Testing the textbook uncertainty estimate for a Coulomb-plus-linear potential in four dimensions

(a) A particle in four dimensions has H = −∇² + V with V = 2r − 4/r (ħ²/2m = 1). E₀ is its lowest energy with angular momentum ℓ = 2. The kinetic energy here is at least 16/⟨r²⟩. Let C be the minimum over s > 0 of F = 16/s² + V(s). Prove or refute the claim E₀ ≥ C.
(b) E₀ is its lowest energy with angular momentum ℓ = 3. The kinetic energy here is at least 25/⟨r²⟩. Let C be the minimum over s > 0 of F = 25/s² + V(s). The rest is as in (a).

Bounds, including those on C, are rounded outwards (lower ones down, upper ones up). Gaps and percentages come from the rounded numbers as printed.

(a) Writing ψ = r²Yf(r), with Y a spherical harmonic, makes f a radial function in 8 dimensions, with ∇²f = f″ + 7f′/r and weight r⁷.

Jensen's inequality would settle it if V were convex in r², but 2r and −4/r are concave in it. Here F = 2s − 4/s + 16/s², and
  s²(F − 47/8) = 2s³ − 47s²/8 − 4s + 16 = (s − 9/4)²(2s + 31/10) + (1/40)(s − 7/2)² ≥ 0
while F(7/3) = 14/3 − 12/7 + 144/49 = 866/147 < 5.90. So C is at most that, and at least 47/8 > 5.87.

The state f = e^(−a²r²/2) has ⟨rⁿ⁺²⟩/⟨rⁿ⟩ = (n + 8)/(2a²) and ⟨r⟩ = 35√π/(32a), and kinetic energy 4a². So ⟨H⟩ = 4a² + 35√π/(16a) − 5√π·a/4, which has a minimum near a = 0.889, and a = 5/6 gives E₀ ≤ 25/9 + 21√π/8 − 25√π/24 = 25/9 + 19√π/12 < 5.59. That is less than C, so the claim is false.

A valid lower bound. For real W(r), integrating ‖f′ + Wf‖² by parts gives H = A†A + U, with A = d/dr + W and U = V + div W − W², where div W = W′ + 7W/r (it is enough to treat f that vanish near r = 0). As A†A ≥ 0, E₀ ≥ inf U, and a number lies under U if the difference can be written with no negative term. With W = a, U = 2r − a² + (7a − 4)/r, and inf U is largest near a = 1.73. For W = 5/3,
  div W = 35/(3r) and W² = 25/9
  U = 2r − 25/9 + 23/(3r)
  r(U − 5) = 2r² − 70r/9 + 23/3 = 2(r − 35/18)² + 17/162 ≥ 0
so E₀ ≥ 5.

So 5.00 ≤ E₀ ≤ 5.59, a gap of 19% of the kinetic energy (3.18). Numerically (uncertified) E₀ ≈ 5.513. On the same scale the lower bound misses it by 16%, and the upper by 2.4%. C ≈ 5.883 lies above the numerical E₀ by 12% of that scale.

(b) Writing ψ = r³Yf(r), with Y a spherical harmonic, makes f a radial function in 10 dimensions, with ∇²f = f″ + 9f′/r and weight r⁹.

Jensen's inequality would settle it if V were convex in r², but 2r and −4/r are concave in it. Here F = 2s − 4/s + 25/s², and
  s²(F − 22/3) = 2s³ − 22s²/3 − 4s + 25 = (s − 8/3)²(2s + 26/9) + (4/9)(s − 19/6)² ≥ 0
while F(8/3) = 16/3 − 3/2 + 225/64 = 1411/192 < 7.349. So C is at most that, and at least 22/3 > 7.333.

The state f = e^(−a²r²/2) has ⟨rⁿ⁺²⟩/⟨rⁿ⟩ = (n + 10)/(2a²) and ⟨r⟩ = 315√π/(256a), and kinetic energy 5a². So ⟨H⟩ = 5a² + 315√π/(128a) − 35√π·a/32, which has a minimum near a = 0.829, and a = 4/5 gives E₀ ≤ 16/5 + 1575√π/512 − 7√π/8 < 7.102. That is less than C, so the claim is false.

A valid lower bound. For real W(r), integrating ‖f′ + Wf‖² by parts gives H = A†A + U, with A = d/dr + W and U = V + div W − W², where div W = W′ + 9W/r (it is enough to treat f that vanish near r = 0). With W = a, U = 2r − a² + (9a − 4)/r, and inf U is largest near a = 1.81. For W = 2,
  div W = 18/r and W² = 4
  U = 2r − 4 + 14/r
  r(U − 164/25) = 2r² − 264r/25 + 14 = 2(r − 66/25)² + 38/625 ≥ 0
so E₀ ≥ 164/25 = 6.56.

So 6.560 ≤ E₀ ≤ 7.102, a gap of 16% of the kinetic energy (3.44). Numerically (uncertified) E₀ ≈ 7.0634. On the same scale the lower bound misses it by 15%, and the upper by 1.1%. C ≈ 7.3479 lies above the numerical E₀ by 8.3% of that scale.